Two qubits with XX coupling, and one mode with bond coupling

With Pauli matrices X, Y, Z and an untruncated oscillator a, in units of a's quantum,
H = 0.25(Z₁ + Z₂) + 0.25X₁X₂ + a†a + 0.8X₁X₂(a + a†).
Bound the ground energy E from below, by sums of squares and by constraints on the ground state's moments.

Bounds are rounded outwards (lower ones down, upper ones up). Gaps and percentages come from the printed numbers, unless stated otherwise.

H is real and commutes with Z₁Z₂ and the relabelling (2 → 1, 1 → 2). A Ritz state with up to 10 quanta gives E ≤ −1.00999689, which is S ≈ 0.451 below the uncoupled level at −0.559. Dropping the square A†A with A = 0.8X₁X₂ + a leaves −0.64 + 0.25(Z₁ + Z₂) + 0.25X₁X₂, so E ≥ −1.1991, a gap of 0.42 S.

Any other squares A†A may be dropped too, if what remains acts on the qubits alone. Letting A combine a, a† and qubit operators of the same symmetry gives −1.0395, closing 84% of that gap. Further terms in A, the best pair first, with the runners-up in brackets:
X₁X₂a and X₁X₂a†: −1.0280, 90% closed (in their place, the pair with Y₁Y₂a would reach about −1.0334 and that with (Z₁a + Z₂a) −1.0395).

Pruned and rounded, such a certificate is H = R + Σ Qᵢⱼvᵢ†vⱼ, with Q positive semidefinite and given by its lower triangle:
v = (1, Z₁ + Z₂, X₁X₂, a, a†, X₁X₂a, X₁X₂a†),
Q = [0.61; 0.125, 0.031; 0.04, 0.022, 0.118; −0.227, −0.045, 0.144, 0.388; 0.186, 0.045, 0.02, −0.088, 0.068; 0.412, 0.058, −0.003, −0.085, 0.085, 0.432; 0.224, 0.058, 0.044, −0.085, 0.085, 0.088, 0.112].
Expanding reproduces H's terms with oscillators, here up to adjoints and relabelling:
X₁X₂a: 0.412 + 0.224 + 0.144 + 0.02 = 0.8
a†a: 0.388 + 0.068 + 0.432 + 0.112 = 1
a: −0.227 + 0.186 − 0.003 + 0.044 = 0
Z₁a: −0.045 + 0.045 = 0
iX₁Y₂a: 0.058 − 0.058 = 0
a²: −0.088 + 0.088 = 0
X₁X₂a²: −0.085 + 0.085 = 0
X₁X₂a†a: −2·0.085 + 2·0.085 = 0
What remains is R = −0.97 − 0.062Z₁Z₂, whose lowest eigenvalue gives E ≥ −1.032. This short version closes 88% of the first gap.

Allowing every A that is linear in the oscillator is the same as minimizing ⟨H⟩ over moments of degree 2 with all ⟨A†A⟩ ≥ 0, and gives −1.0125. An eigenstate also has ⟨[H, O]⟩ = 0, which that optimum violates. Of the most violated cases, these four gain most, with shares from unrounded bounds:
[H, Z₁a] = −0.8iY₁X₂ − Z₁a − 0.5iY₁X₂a − 1.6i(Y₁X₂a² + Y₁X₂a†a) has the mean 0.032. Imposed alone, it closes 9.8% of what is left.
[H, X₁X₂a] = −0.8 − X₁X₂a + 0.5i(X₁Y₂a + Y₁X₂a) has the mean 0.012. Imposed alone, it closes 4.6% of what is left.
[H, Y₁Y₂a] = 0.8Z₁Z₂ − 0.5i(X₁Y₂a + Y₁X₂a) − Y₁Y₂a has the mean −0.012. Imposed alone, it closes 4.6% of what is left.
[H, iX₁Y₂a] = −0.8Z₂ − 0.5Z₂a + 0.5(X₁X₂a − Y₁Y₂a) − iX₁Y₂a − 1.6(Z₂a² + Z₂a†a) has the mean 0.034. Imposed alone, it closes 3.2% of what is left.
A ground state has ⟨O†[H, O]⟩ ≥ 0 as well, since O cannot lower its energy. One case limits the fourth moment:
O = a²: ⟨1.6X₁X₂a†²a + 2a†²a²⟩ ≤ 0.

In the table O runs over the products whose commutator fits the degree, and ⟨Oᵢ†[H, Oⱼ]⟩ is a positive matrix.
constraints | moments | lower bound | gap/S | time
degree 2: squares | 21 | −1.0125 | 0.0056 | 10 ms
and [H, O] | 21 | −1.0111 | 0.0024 | 20 ms
and O†[H, O] | 21 | −1.0111 | 0.0024 | 40 ms
degree 4: squares alone | 50 | −1.0125 | 0.0056 | 40 ms
and O†[H, O] for O = a² | 50 | −1.01013 | 3.0e-4 | 30 ms
and [H, O] | 50 | −1.010074 | 1.7e-4 | 30 ms
and O†[H, O] | 50 | −1.00999704* | 3.3e-7 | 0.1 s
*Proved, but the solver was too inaccurate to tell whether these constraints give more.
Squares of degree 4 alone gain nothing, as their quartic terms cannot cancel. The solver's residuals are bounded with the ground state's ‖aᵏψ‖ ≤ 0.8ᵏ, which follows from taking those powers for O. Maximizing ⟨H⟩ under the last row's constraints gives E ≤ −1.0099967 with no trial state.

With ⟨H⟩ held below the Ritz bound, the sixth row encloses these moments of the equal mixture of ground states:
moment | first row's optimum (uncertified) | proved
⟨Z₁⟩ | −0.465 | [−0.4607, −0.4600]
⟨X₁X₂⟩ | −0.785 | [−0.8048, −0.8037]
⟨X₁X₂a⟩ | −0.667 | [−0.6619, −0.6615]
⟨a²⟩ | 0.533 | [0.5292, 0.5296]
⟨a†a⟩ | 0.483 | [0.4797, 0.4804]